Order of two Bloch levels at Γ in a rectangular lattice with plane group p2mg

A particle in the infinite continuum has H = −∇² + V, with

V = 0.2 C₁ − 0.2 C₂
C₁ = cos y
C₂ = sin x sin 2y

The coordinates are the phases bᵢ·r of the cell's reciprocal basis, so ∇² = ∂x² + 0.75∂y², with energies in units of ħ²b₁²/2m. Reciprocal vectors G = (h, j) have integer entries, and |G|² = h² + 0.75j².

At Bloch vector k = (0, 0), sector A is even under (x, y) → (−x + π, y) and (−x, −y). Sector B is even under (−x + π, y), and odd under (−x, −y). Bound their lowest levels, E_A and E_B, and Δ = E_B − E_A.

Bounds are rounded outwards (lower ones down, upper ones up). Percentages and bounds on Δ come from the printed numbers.

Term by term V ≥ −(0.2×1 + 0.2×1) = −0.4, and subdividing the cell proves V ≥ v = −0.353.

Sector A has symmetrized waves of kinetic energy 0, 0.75, 1.75, …, of which six are needed.

function | kinetic energy t | mean square
f₁ = 1 | 0 | 1
f₂ = cos y | 0.75 | 1/2
f₃ = sin x sin y | 1.75 | 1/4
f₄ = cos 2y | 3 | 1/2
f₅ = sin x sin 2y | 4 | 1/4
f₆ = sin x sin 3y | 7.75 | 1/4

C₁f₁ = f₂
C₂f₁ = f₅
Vf₁ = 0.2 f₂ − 0.2 f₅
C₁f₂ = (1/2) f₁ + (1/2) f₄
C₂f₂ = (1/2) f₃ + (1/2) f₆
Vf₂ = 0.1 f₁ − 0.1 f₃ + 0.1 f₄ − 0.1 f₆

So f₁ has energy θ = 0, and squared couplings (after normalization) w₂ = 0.2²/2 = 0.02 and w₅ = 0.2²/4 = 0.01. Orthogonal to f₁ and f₂, H ≥ t + v ≥ 1.75 − 0.353 = 1.397. So E = −0.0287 is a lower bound if the Schur complement of H − E on f₁ and f₂ is nonnegative. Each other function lowers that by at most the product of its couplings over t + v − E, which leaves [[a, b], [b, c]], with
a = 0.0287 − 0.01/3.6757 ≥ 0.02597
c = 0.38935 − 0.0025/1.4257 − 0.005/2.6757 − 0.0025/7.4257 ≥ 0.38539
b = 0.1
As a > 0 and ac ≥ b², E_A ≥ −0.0287. From above, f₁ + u f₂ has energy (0.2 u + 0.375 u²)/(1 + 0.5 u²), and u = −0.26 gives E_A ≤ −0.0257.

Sector B starts at t = 0.75, 1, 1.75, …, of which nine are needed.

function | t | mean square
g₁ = sin y | 0.75 | 1/2
g₂ = sin x | 1 | 1/2
g₃ = sin x cos y | 1.75 | 1/4
g₄ = sin 2y | 3 | 1/2
g₅ = sin x cos 2y | 4 | 1/4
g₆ = cos 2x sin y | 4.75 | 1/4
g₇ = sin 3y | 6.75 | 1/2
g₈ = sin x cos 3y | 7.75 | 1/4
g₉ = cos 2x sin 3y | 10.75 | 1/4

C₁g₁ = (1/2) g₄
C₂g₁ = (1/2) g₃ − (1/2) g₈
Vg₁ = −0.1 g₃ + 0.1 g₄ + 0.1 g₈
C₁g₃ = (1/2) g₂ + (1/2) g₅
C₂g₃ = (1/4) g₁ − (1/4) g₆ + (1/4) g₇ − (1/4) g₉
Vg₃ = −0.05 g₁ + 0.1 g₂ + 0.1 g₅ + 0.05 g₆ − 0.05 g₇ + 0.05 g₉

Here θ = 0.75, and w₃ = 0.1²/2 = 0.005, w₄ = 0.1² = 0.01 and w₈ = 0.1²/2 = 0.005. Keeping g₁ and g₃, with E = 0.628 below 1 − 0.353:
a = 0.122 − 0.01/2.019 − 0.005/6.769 ≥ 0.1163
c = 0.561 − 0.01/0.019 − 0.005/3.019 − 0.00125/3.769 − 0.0025/5.769 − 0.00125/9.769 ≥ 0.0321
b = −0.05
As a > 0 and ac ≥ b², E_B ≥ 0.628. From above, g₁ + u g₃ has energy (0.75 − 0.1 u + 0.875 u²)/(1 + 0.5 u²), and u = 0.1 gives E_B ≤ 0.746.

So far 0.6537 ≤ Δ ≤ 0.7747, which already puts A lower. Now let P project on a sector's n functions of least kinetic energy, listed above or not. Ritz's upper bound ignores the rest. Schur's lower bound keeps the couplings to them, but lowers V to −0.353 among them. Aronszajn's lowers W = V + 0.353 ≥ 0 to WP(PWP)⁻¹PW, and also bounds the second level, which Temple's inequality needs.

sector | n | Ritz (upper) | Schur | Aronszajn | Temple | (upper − best lower)/splitting | time
A | 1 | 0.000 | −0.048 | −0.043 | −0.061 | 5.6% | 4 ms
A | 3 | −0.0258 | −0.0287 | −0.0287 | −0.0389 | 0.38% | 4 ms
A | 7 | −0.028419 | −0.028452 | −0.028451 | −0.028717 | 0.0042% | 3 ms
A | 16 | −0.02844954 | −0.02844965 | −0.02844965 | −0.02845152 | 1.4×10⁻⁵% | 4 ms
B | 1 | 0.75 | 0.64 | 0.64 | no bound | 14% | 3 ms
B | 3 | 0.7447 | 0.7380 | 0.7383 | 0.6739 | 0.83% | 4 ms
B | 7 | 0.73972 | 0.73897 | 0.73897 | 0.71816 | 0.098% | 3 ms
B | 16 | 0.73900995 | 0.73900990 | 0.73900990 | 0.73900647 | 6.5×10⁻⁶% | 4 ms

Hence 0.76745944 ≤ Δ ≤ 0.76745960, and A is lower. Among all the levels at this k (uncertified), E_A is band 1 and E_B is band 2.

First-order perturbation theory gives Δ = 0.75. Second order gives 0 − 0.02/0.75 − 0.01/4 ≈ −0.029167 for A, which is provably too low, by about 0.093% of |Δ|. For B it gives 0.75 − 0.005/1 − 0.01/2.25 − 0.005/7 ≈ 0.739841, which is provably too high, by about 0.11% of |Δ|.

Against E_B ≈ 0.7390099, at n = 7 the Ritz value, 0.7397174, is 0.0007075 too high and the Schur bound, 0.7389731, is 0.0000368 too low. The omitted part of the state has mean kinetic energy 7.8 and mean potential −0.01 (uncertified), where the bound assumes −0.353. Giving every omitted function the least of their kinetic energies, 7, makes the Schur bound 0.7388774, which multiplies its error by 3.6. Using the floor −0.4 instead makes the Schur bound 0.7389679, which multiplies its error by 1.1.